LiHe⁴⁺ at a bond length of 5, lowest π state: from a local energy fitted at a few configurations to a proof

An electron moves around two fixed nuclei on the z axis: A, of charge 3, at z = −2.5, and B, of charge 2, at z = 2.5. Its distances are a from A and b from B. E is the lowest level with angular momentum 1 about the z axis. In atomic units, without the constant Coulomb energy between A and B,
  H = −∇²/2 + V, with V = −3/a − 2/b.
A large variational calculation gives E ≈ −1.52029 (computed), and the continuum for this symmetry starts at 0. The task is to prove a lower bound without a basis set.

The configurations are |a − b| ≤ 5 ≤ a + b. Let c = (a² + b² − 25)/(2ab), the cosine of the angle between the directions to A and B. The lowest state is unique and has no nodes beyond those that its symmetry forces, so it is χ times a function of a and b, where χ = x + iy. As ∇²χ = 0, ∇²(χf) = χΔf, where Δf = ∇²f + 2∇χ·∇f/χ. Then
  |∇a|² = 1, |∇b|² = 1, ∇a·∇b = c, Δa = 4/a, Δb = 4/b.

The local energy of φ = χ exp(−S) is
  W = Hφ/φ = V + ΔS/2 − |∇S|²/2.
For any state ψ of this form, integration by parts gives ⟨ψ|H − W|ψ⟩ = ∫|∇ψ − ψ∇φ/φ|²/2 ≥ 0, so E ≥ inf W (Barta's inequality). Here S must be finite inside the region. It may have cusps, but no kink across a surface, which would add a delta function to W. It is easy to choose the coefficients that maximize the lowest W on a sample of configurations, but that proves nothing, since the optimum tends to push W down wherever it is not sampled. So minimize W numerically to find a counterexample, a simple configuration where W is lower, add it to the sample, and optimize again. The coefficients are rounded one at a time, optimizing the rest again. Rounding can lower W a little. The final bound is a round number just below inf W, and its gap to E comes from the printed numbers. Where W can diverge, the constraint is that its leading coefficient is not negative. Limits are for ε → 0⁺.

Take S = αa + βb + γ ln(8 − a + b) + δ(a − b)² + η ln(a + b), for which
  ∂S/∂a = α + 2δ(a − b) − γ/(8 − a + b) + η/(a + b),
  ∂S/∂b = β − 2δ(a − b) + γ/(8 − a + b) + η/(a + b),
  ΔS = 4α/a + 8δ(a − b)/a + 4β/b − 8δ(a − b)/b + 4δ − 4δc − 4γ/(a(8 − a + b)) + 4γ/(b(8 − a + b)) − 2γ/(8 − a + b)² + 2γc/(8 − a + b)² + 4η/(a(a + b)) + 4η/(b(a + b)) − 2η/(a + b)² − 2ηc/(a + b)².
The last three terms of S were picked by scanning about 30 simple ones, with constants sized from the variational wave function. That scan already optimized S over all configurations, and proved E ≥ −1.5235 with
  S = 2.1587a − 0.4854b + 6.3 ln(8 − a + b) + 0.0114(a − b)² − 0.3 ln(a + b).
Here the coefficients are found again from a sample, and the known optimum's gap to E sets how finely to round, and when to stop.

Begin with a sample of typical configurations, drawn at random from the variational wave function and moved to the nearest points of a coarse grid:
  a = 1.2, b = 4.2 (on the side of A): W ≈ −2.97619 + 1.66667α + 0.47619β − 0.121343γ − 3.96825δ + 0.382673η − (0.707107α − 0.415285β − 0.102036γ − 6.73435δ + 0.0540411η)² − (0.57231β + 0.0520282γ + 3.43386δ + 0.105983η)²
  a = 1.5, b = 4.5 (on the side of A): W ≈ −2.4444 + 1.3333α + 0.44444β − 0.090603γ − 2.963δ + 0.27366η − (0.70711α − 0.13095β − 0.076187γ − 5.0283δ + 0.096027η)² − (0.69488β + 0.063171γ + 4.1693δ + 0.11581η)²
  a = 2, b = 4 (on the side of A): W ≈ −2 + α + 0.5β − 0.063125γ + 0.625δ + 0.2309η − (0.70711α − 0.22097β − 0.092808γ − 3.7123δ + 0.081023η)² − (0.67169β + 0.067169γ + 2.6868δ + 0.11195η)²
  a = 2.5, b = 4.5 (on the side of A): W ≈ −1.6444 + 0.8α + 0.44444β − 0.044889γ + 0.44444δ + 0.15601η − (0.70711α + 0.04714β − 0.065997γ − 2.6399δ + 0.10775η)² − (0.70553β + 0.070553γ + 2.8221δ + 0.10079η)²
  a = 1.25, b = 5.75 (on the side of A): W ≈ −2.74783 + 1.6α + 0.347826β − 0.102289γ − 10.6087δ + 0.244188η − (0.707107α + 0.473454β − 0.0186922γ − 2.10287δ + 0.168652η)² − (0.525206β + 0.0420165γ + 4.72685δ + 0.0750294η)²
  a = 0.75, b = 5.25 (on the side of A): W ≈ −4.381 + 2.667α + 0.381β − 0.1867γ − 19.37δ + 0.4691η − (0.7071α + 0.2806β − 0.03412γ − 3.839δ + 0.1646η)² − (0.649β + 0.05192γ + 5.841δ + 0.1082η)²
  a = 1.1, b = 5.9 (on the side of A): W ≈ −3.06626 + 1.81818α + 0.338983β − 0.116484γ − 13.8983δ + 0.270432η − (0.707107α + 0.600333β − 0.00834174γ − 1.02503δ + 0.186777η)² − (0.373632β + 0.02919γ + 3.58687δ + 0.053376η)²
  a = 1.5, b = 5.5 (on the side of A): W ≈ −2.3636 + 1.3333α + 0.36364β − 0.084596γ − 6.6667δ + 0.21274η − (0.70711α + 0.32141β − 0.032141γ − 3.0856δ + 0.14693η)² − (0.62984β + 0.052486γ + 5.0387δ + 0.089977η)²
  a = 2, b = 5 (on the side of A): W ≈ −1.9 + α + 0.4β − 0.06116γ − 2δ + 0.1755η − (0.7071α + 0.1414β − 0.05143γ − 3.394δ + 0.1212η)² − (0.6928β + 0.06298γ + 4.157δ + 0.09897η)²
  a = 1, b = 5 (on the side of A): W ≈ −3.4 + 2α + 0.4β − 0.13958γ − 11δ + 0.36944η − (0.70711α + 0.070711β − 0.053033γ − 5.0912δ + 0.12964η)² − (0.70356β + 0.05863γ + 5.6285δ + 0.11726η)²
  a = 0.7, b = 4.7 (on the side of A): W ≈ −4.711 + 2.857α + 0.4255β − 0.2121γ − 16.72δ + 0.5862η − (0.7071α − 0.2601β − 0.0806γ − 7.737δ + 0.08279η)² − (0.6575β + 0.0548γ + 5.26δ + 0.1218η)²
The last five were added one at a time, because the fits to smaller samples gave huge coefficients.

Round 1. The best coefficients for the sample are about η = −3.2, δ = −0.081, γ = −20.8, β = 3.0221 and α = −0.3244, and the lowest W in it is then −1.5089. That is above the computed E, so W must be lower somewhere else.
A counterexample is a = 5 + ε, b = ε (at B), where
  εW → 2β + 2γ/3 − 20δ + 2η/5 − 2.
With these coefficients that is −9.5, so W → −∞. Add it to the sample.

Round 2. The best coefficients for the sample are about η = −3.1, δ = 0.0054, γ = 4.36, β = 0.2216 and α = 2.443, and the lowest W in it is then −1.5112. That is above the computed E, so W must be lower somewhere else.
A counterexample is a = ε, b = 5 + ε (at A), where
  εW → 2α − 2γ/13 − 20δ + 2η/5 − 3.
With these coefficients that is −0.13, so W → −∞. Add it to the sample.

Round 3. The best coefficients for the sample are about η = −0.29, δ = 0.0042, γ = 4.03, β = −0.2431 and α = 1.91, and the lowest W in it is then −1.5212.
A counterexample is a = 4.99, b = 0.01 (between A and B, on the side of B), where
  W ≈ −200.6 + 0.4008α + 200β + 65.873γ − 1984δ + 40.08η − (0.70711α − 0.70711β − 0.46828γ + 14.086δ)².
With these coefficients that is −3.04. Add it to the sample.

Round 4. The best coefficients for the sample are about η = −0.29, δ = 0.0044, γ = 4.09, β = −0.2497 and α = 1.9167, and the lowest W in it is then −1.5212.
A counterexample is a = 4.9, b = 0.1 (between A and B, on the side of B), where
  W ≈ −20.61 + 0.4082α + 20β + 5.927γ − 184.1δ + 4.082η − (0.7071α − 0.7071β − 0.4419γ + 13.58δ)².
With these coefficients that is −2.62. Add it to the sample.

Round 5. The best coefficients for the sample are about η = −0.29, δ = 0.0055, γ = 4.46, β = −0.2889 and α = 1.9561, and the lowest W in it is then −1.5215.
A counterexample is a = 4.7, b = 0.3 (between A and B, on the side of B), where
  W ≈ −7.305 + 0.42553α + 6.6667β + 1.5793γ − 50.922δ + 1.4184η − (0.70711α − 0.70711β − 0.39284γ + 12.445δ)².
With these coefficients that is −2.055. Add it to the sample.

Round 6. The best coefficients for the sample are about η = −0.29, δ = 0.0079, γ = 5.25, β = −0.3732 and α = 2.0409, and the lowest W in it is then −1.5222.
A counterexample is a = 4.5, b = 0.5 (between A and B, on the side of B), where
  W ≈ −4.6667 + 0.44444α + 4β + 0.76389γ − 24.444δ + 0.88889η − (0.70711α − 0.70711β − 0.35355γ + 11.314δ)².
With these coefficients that is −1.696. Add it to the sample.

Round 7. The best coefficients for the sample are about η = −0.29, δ = 0.0098, γ = 5.89, β = −0.441 and α = 2.1091, and the lowest W in it is then −1.5227.
A counterexample is a = 4.3, b = 0.7 (between A and B, on the side of B), where
  W ≈ −3.55482 + 0.465116α + 2.85714β + 0.440337γ − 13.2226δ + 0.664452η − (0.707107α − 0.707107β − 0.321412γ + 10.1823δ)².
With these coefficients that is −1.5626. Add it to the sample.

Round 8. The best coefficients for the sample are about η = −0.29, δ = 0.0107, γ = 6.18, β = −0.472 and α = 2.1404, and the lowest W in it is then −1.5230.
A counterexample is a = 0.7, b = 4.3 (between A and B, on the side of A), where
  W ≈ −4.75083 + 2.85714α + 0.465116β − 0.221072γ − 13.2226δ + 0.664452η − (0.707107α − 0.707107β − 0.121915γ − 10.1823δ)².
With these coefficients that is −1.5253. Add it to the sample.

Round 9. The best coefficients for the sample are about η = −0.28, δ = 0.011, γ = 6.21, β = −0.4783 and α = 2.1437, and the lowest W in it is then −1.5230.
A counterexample is a = 0.7, b = 5.7 (on the axis, on the side of A), where
  W ≈ −4.63659 + 2.85714α + 0.350877β − 0.19279γ − 25.0627δ + 0.452425η − (0.707107α + 0.707107β + 0.220971η)².
With these coefficients that is −1.5240. Add it to the sample.

Round 10. The best coefficients for the sample are about η = −0.3, δ = 0.011, γ = 6.21, β = −0.4744 and α = 2.1477, and the lowest W in it is then −1.5231.
A counterexample is a = 1, b = 6 (on the axis, on the side of A), where
  W = −α²/2 − αβ − 2αη/7 − β²/2 − 2βη/7 − 2η²/49 + 2α + β/3 − 5γ/39 − 50δ/3 + 43η/147 − 10/3.
With these coefficients that is −1.5235. Add it to the sample.

Round 11. The best coefficients for the sample are about η = −0.285, δ = 0.011, γ = 6.21, β = −0.4776 and α = 2.145, and the lowest W in it is then −1.5232.
A counterexample is a = 5, b = 1.5 (on the side of B), where
  W ≈ −1.9333 + 0.4α + 1.3333β + 0.16543γ − 4.8333δ + 0.23945η − (0.70711α + 0.10607β − 0.13356γ + 4.2073δ + 0.1251η)² − (0.69911β + 0.15536γ − 4.8937δ + 0.10755η)².
With these coefficients that is −1.5237. Add it to the sample.

Round 12. The best coefficients for the sample are about η = −0.285, δ = 0.011, γ = 6.22, β = −0.4783 and α = 2.1457, and the lowest W in it is then −1.5232.
A counterexample is a = 1.6, b = 5 (on the side of A), where
  W ≈ −2.275 + 1.25α + 0.4β − 0.08102γ − 4.1δ + 0.2234η − (0.7071α + 0.1131β − 0.0521γ − 4.039δ + 0.1243η)² − (0.698β + 0.06123γ + 4.746δ + 0.1058η)².
With these coefficients that is −1.5236. Add it to the sample.

Round 13. The best coefficients for the sample are about η = −0.3, δ = 0.0113, γ = 6.26, β = −0.4815 and α = 2.1546, and the lowest W in it is then −1.5232.
No configuration is much lower now. With S = 2.1546a − 0.4815b + 6.26 ln(8 − a + b) + 0.0113(a − b)² − 0.3 ln(a + b), the inequality W ≥ −1.5236, with its denominators cleared, was verified rigorously for all configurations by Bernstein subdivision. That proves E ≥ −1.5236, which leaves a gap of 0.0033 to the computed E. This bound is worse than the −1.5235 that the scan had already proved. Without rounding, the lowest W in the sample could reach −1.5232 (computed). So no coefficients can give more than about that, and the rest of the gap needs more terms.